Bounds on the magnetization curve of the spin-1/2 Heisenberg antiferromagnet on the diamond-decorated tungsten carbide net, J = (1/4, 1)

Spins 1/2 sit on the infinite tungsten carbide net with every bond replaced by a bonded pair of sites, each joined to both its ends. Its 3D cell has 14 sites (A1, A2, B1 to B12), and B6(−1,0,−1) is B6 shifted by (−1,0,−1) cells. Each cell's 30 bonds form two symmetry classes:
class 1, J₁ = 1/4: A1–B1, A1–B2, A1–B3, A1–B4, A1–B5, A1–B6(−1,0,−1), A1–B7, A1–B8(−1,0,−1), A1–B9, A1–B10, A1–B11, A1–B12, A2–B1(0,−1,0), A2–B2, A2–B3, A2–B4(1,0,0), A2–B5(0,−1,0), A2–B6, A2–B7(0,−1,1), A2–B8, A2–B9(0,−1,1), A2–B10(0,0,1), A2–B11(1,0,0), A2–B12(0,0,1) (making a connected net)
class 2, J₂ = 1: B1–B5, B2–B3, B4–B11, B6–B8, B7–B9, B10–B12 (making dimers)
H = Σ J Sᵢ·Sⱼ − h Σ Sᶻᵢ counts each bond once, with ħ = 1. Bound the ground-state energy per site e at every h ≥ 0, and the field h* at which all spins become polarized.

Decimal bounds and ranges are rounded outwards (lower ends down, upper ends up), the cone's coefficient of sin²θ up and its highest h down. Nonzero gaps and the trial energy's size come from the rounded bounds.

Let c₁, c₂ be the mean of ⟨S·S⟩ over each class, and m that of ⟨Sᶻ⟩, which by site letter is m = (1/7)m(A) + (6/7)m(B). Then e = (3/7)c₁ + (3/7)c₂ − hm. A piece with total spin T has Tᶻ ≤ T, so any rising line under its levels, plotted against T, is an operator inequality in Tᶻ. Averaged over the piece's symmetry copies, it holds for these means in any state. S₁, S₂, … are a piece's spins as listed, and a sum of spins shares its letter with its quantum number.

The bond A1–B1 has levels −3/4, 1/4 at T = 0, 1, so c₁ ≥ max[−3/4, m(A) + m(B) − 3/4].
The bond B1–B5 likewise gives c₂ ≥ max[−3/4, 2m(B) − 3/4].
(a) On the triangle {A1, B1, B5}, T = S₁+S₂+S₃ gives S₁·S₂ + S₁·S₃ + S₂·S₃ = (1/2)T(T+1) − 9/8. Its lowest level for each T is −3/4, 3/4 at T = 1/2, 3/2, and Tᶻ averages to m(A) + 2m(B). So
  2c₁ + c₂ ≥ max[−3/4, (3/2)m(A) + 3m(B) − 3/2].
(b) On the bow tie {A1, B1, B5, B2, B3}, K = S₂+S₃, L = S₄+S₅, M = K+L and T = S₁+M give 2S₁·M + S₄·S₅ + S₂·S₃ = T(T+1) − M(M+1) + (1/2)L(L+1) + (1/2)K(K+1) − 9/4. Its lowest level for each T is −5/2, −5/2, 5/2 at T = 1/2, 3/2, 5/2, and Tᶻ averages to m(A) + 4m(B). So
  8c₁ + 2c₂ ≥ max[−5/2, 5m(A) + 20m(B) − 10].

Minimizing e under these, with c₁ ≤ 1/4, c₂ ≤ 1/4, |m(A)| ≤ 1/2 and |m(B)| ≤ 1/2, gives a broken line:
h | optimal c₁, c₂ | optimal m(A), m(B) | e ≥
0 to 3/4 | 0, −3/4 | 1/2, 0 | −9/28 − (1/14)h
3/4 to 27/28 | −1/4, −1/4 | 0, 1/4 | −3/14 − (3/14)h
27/28 to 23/12 | −11/32, 1/8 | −1/4, 7/16 | −3/32 − (19/56)h
above 23/12 | 1/4, 1/4 | 1/2, 1/2 | 3/14 − (1/2)h
As e is concave in h, and its slope is at least −1/2, only the corners need proof, each by a positive combination of the inequalities:
  h = 0: e = (3/14)c₂ + (3/14)(2c₁ + c₂) ≥ −9/56 − 9/56 = −9/28
  h = 3/4: e = (3/14)(c₂ − 2m(B)) + (1/7)(2c₁ + c₂) + (1/28)(4c₁ + 2c₂ − 3m(A) − 6m(B)) ≥ −9/56 − 3/28 − 3/28 = −3/8
  h = 27/28: e = (27/98)(c₂ − 2m(B)) + (9/196)(4c₁ + 2c₂ − 3m(A) − 6m(B)) + (3/49)(4c₁ + c₂) ≥ −81/392 − 27/196 − 15/196 = −165/392
  h = 23/12: e = (13/42)(c₂ − 2m(B)) + (1/84)(4c₁ + 2c₂ − 3m(A) − 6m(B)) + (1/21)(8c₁ + 2c₂ − 5m(A) − 20m(B)) ≥ −13/56 − 1/28 − 10/21 = −125/168

Trial states give upper bounds. In the cone state the spins have azimuth 0° at A1, 0° at A2, 255° at B1, 105° at B2, 255° at B3, 240° at B4, 105° at B5, 255° at B6, 270° at B7, 105° at B8, 120° at B9, 120° at B10, 90° at B11, 270° at B12, advancing by 15°, 0° and 345° per cell along the axes, and one polar angle θ. So e ≤ −0.1202 sin²θ + (3/14) cos²θ − (1/2)h cos θ, which is least at cos θ ≈ 0.7474 h, up to 1.
State 1 has each class-2 bond at its lowest level with T = Tᶻ = 0, and the other spins up: c₁ = 0, c₂ = −3/4 and m = 1/14, so e ≤ −9/28 − (1/14)h.
State 2 has A1 and A2 down and the rest up: c₁ = −1/4, c₂ = 1/4 and m = 5/14, so e ≤ −(5/14)h.
State 3 has all spins up: c₁ = 1/4, c₂ = 1/4 and m = 1/2, so e ≤ 3/14 − (1/2)h.

The pieces are added one at a time below. Gaps are relative to 0.321, the size of the trial energy at h = 0. The last column is what the inequalities allow once e is at most the trial energy, before that is rounded.
h | e ≥ from bonds | with (a) | with (b) | e ≤ | gap | m over its saturated value
0 | −0.643 | −0.322 | −0.322 | −0.321 (state 1) | 0% (both are −9/28) | ≤ 0.15
0.5 | −0.643 | −0.358 | −0.358 | −0.357 (state 1) | 0% (both are −5/14) | 1/7
1 | −0.643 | −0.465 | −0.434 | −0.392 (state 1) | 13% | 0.14 to 0.77
1.5 | −0.750 | −0.643 | −0.603 | −0.535 (state 3) | 21% | 0.42 to 1.00

For 0 < h < 3/4 the lower bound meets state 1, which proves a magnetization plateau at m = 1/14, or 1/7 of saturation. Above h = 23/12 the lower bound equals the polarized state's energy, so h* ≤ 23/12. The cone is lower than that state up to h = 1.337. Small tilts εu, with u = 6, 6, −1, −1, −1, −1, −1, −1, −1, −1, −1, −1, −1, −1 on A1, A2, B1, B2, B3, B4, B5, B6, B7, B8, B9, B10, B11, B12, do better. As Σ(uᵢ − uⱼ)² is 1176 and 0 by class, they change a cell's energy by ε²/2 times hΣSᵢuᵢ² − ΣJSᵢSⱼ(uᵢ − uⱼ)² = 42h − 147/2, which is negative for h < 7/4. So 1.750 ≤ h* ≤ 1.917.